A one-dimensional cluster A₂B₂ with contact forces

The real line holds two bosons A of mass 1 and two bosons B of mass 2. H = Σpᵢ²/2mᵢ + Σgᵢⱼδ(xᵢ − xⱼ) over six pairs (ħ = 1), where g(AA) = −1, g(AB) = −3 and g(BB) = 1. Is A₂B₂ stable, and where is the bottom E of its spectrum?

Decimal bounds, including those on the margin of stability, are rounded outwards (lower ones down, upper ones up). Percentages come from the printed bounds.

A pair of reduced mass μ has the cusp exp(−κ|x|), with κ = −μg: κ(AA) = 1 × 1/2 = 1/2, κ(AB) = 3 × 2/3 = 2 and κ(BB) = −1 × 1 = −1. So A₂ is bound at −½ × 1/2 × 1 = −1/4 and AB is bound at −½ × 2 × 3 = −3.

Hall–Post: the internal kinetic energy is the sum of the pairs' relative ones with weights (mᵢ + mⱼ)/6, and each weight divides that pair's energy. Dropping the BB repulsion leaves E ≥ −(1/4)/(1/3) − 4 × 3/(1/2) = −99/4 = −24.7500.

Barta: E is at least the least Hψ/ψ of any positive ψ. The product ψ of the six cusps cancels every δ, and decays in each gap at the rate a = Σκ of the pairs spanning it. With vᵢ = −∂ᵢ ln ψ/mᵢ, the four orderings up to reflection have
ordering | a | v | Hψ/ψ = −Σ½mv² | probability
AABB | 9/2, 8, 3 | −9/2, −7/2, 5/2, 3/2 | −81/8 − 49/8 − 25/4 − 9/4 = −99/4 | 21/121
ABAB | 9/2, 7/2, 3 | −9/2, 1/2, 1/2, 3/2 | −81/8 − 1/4 − 1/8 − 9/4 = −51/4 | 48/121
ABBA | 9/2, 7/2, 9/2 | −9/2, 1/2, −1/2, 9/2 | −81/8 − 1/4 − 1/4 − 81/8 = −83/4 | 16/121
BAAB | 3, 7/2, 3 | −3/2, −1/2, 1/2, 3/2 | −9/4 − 1/8 − 1/8 − 9/4 = −19/4 | 36/121
The least value, in AABB, proves E ≥ −99/4 = −24.7500. The probabilities go as 1/Πa, halved for ABBA and BAAB with no separate mirror image, and averaging gives E ≤ −6539/484 ≤ −13.5103.

The v need not be a gradient. Squaring ∂ᵢ + mᵢvᵢ proves E ≥ −max Σ½mv² whenever the separation speeds of two neighbours, before and after their exchange, add up to at least −2g: 2 for AA, 6 for AB and −2 for BB. The optimum rounds to this, with v reversed and negated in mirror images.
ordering | v | Σ½mv²
AABB | −3.63, −2.63, 2.07, 1.07 | 15.4767
ABAB | −4.31, −0.57, 0.73, 2.36 | 15.449
ABBA | −3.87, 0.5, −0.5, 3.87 | 15.4769
BAAB | −2.76, −0.5, 0.5, 2.76 | 15.4852
In ABAB, for instance, AB has 3.74 + 2.26 = 6 with BAAB, BA has 1.3 + 4.7 = 6 with AABB and AB has 1.63 + 4.37 = 6 with ABBA. Hence E ≥ −15.4852.

For an upper bound, let the rate in a gap depend freely on the two groups that it separates: a = 4.2 for A–AB₂, 4 for B–A₂B, 7.3 for A₂–B₂ and 4.5 for AB–AB.
ordering | probability | v | Σ½mv² | contacts Σga
AABB | 0.2355 | −4.2, −3.1, 1.65, 2 | 20.35 | −4.2 − 21.9 + 4 = −22.1
ABAB | 0.3820 | −4.2, −0.15, 0.5, 2 | 12.97 | −12.6 − 13.5 − 12 = −38.1
ABBA | 0.1819 | −4.2, −0.15, 0.15, 4.2 | 17.69 | −12.6 + 4.5 − 12.6 = −20.7
BAAB | 0.2006 | −2, −0.5, 0.5, 2 | 8.250 | −12 − 4.5 − 12 = −28.5
The unrounded entries give E ≤ −14.6238, and sums of 3, 8 and 24 such functions, with identical particles told apart and then symmetrized, give −14.7784, −14.8921 and −14.9059 (1.1 s).

Against E ≤ −14.9059, relative gaps are 66% for Hall–Post, 66% for Barta and 3.8% for the unrounded v, whose bound is −15.4683 (20 ms). Dropping the BB repulsion lowers that to −17.055. Uncertified, the optimum's multipliers (and the trial state) give probability 0.348 (0.385) to ABAB, 0.303 (0.259) to AABB and 0.213 (0.185) to ABBA, the trial state's three likeliest orderings, while ⟨δ⟩ is 1.92 (1.89) for AA, 2.52 (2.46) for AB and 1.26 (1.63) for BB.

The same bound on the fragments gives thresholds of at least −7.3960 for B + A₂B, at least −6.1250 for A + AB₂, −6 for AB + AB and −1/4 for A₂ + B₂. So A₂B₂ is stable, by at least 7.5099, or about 50% of |E|.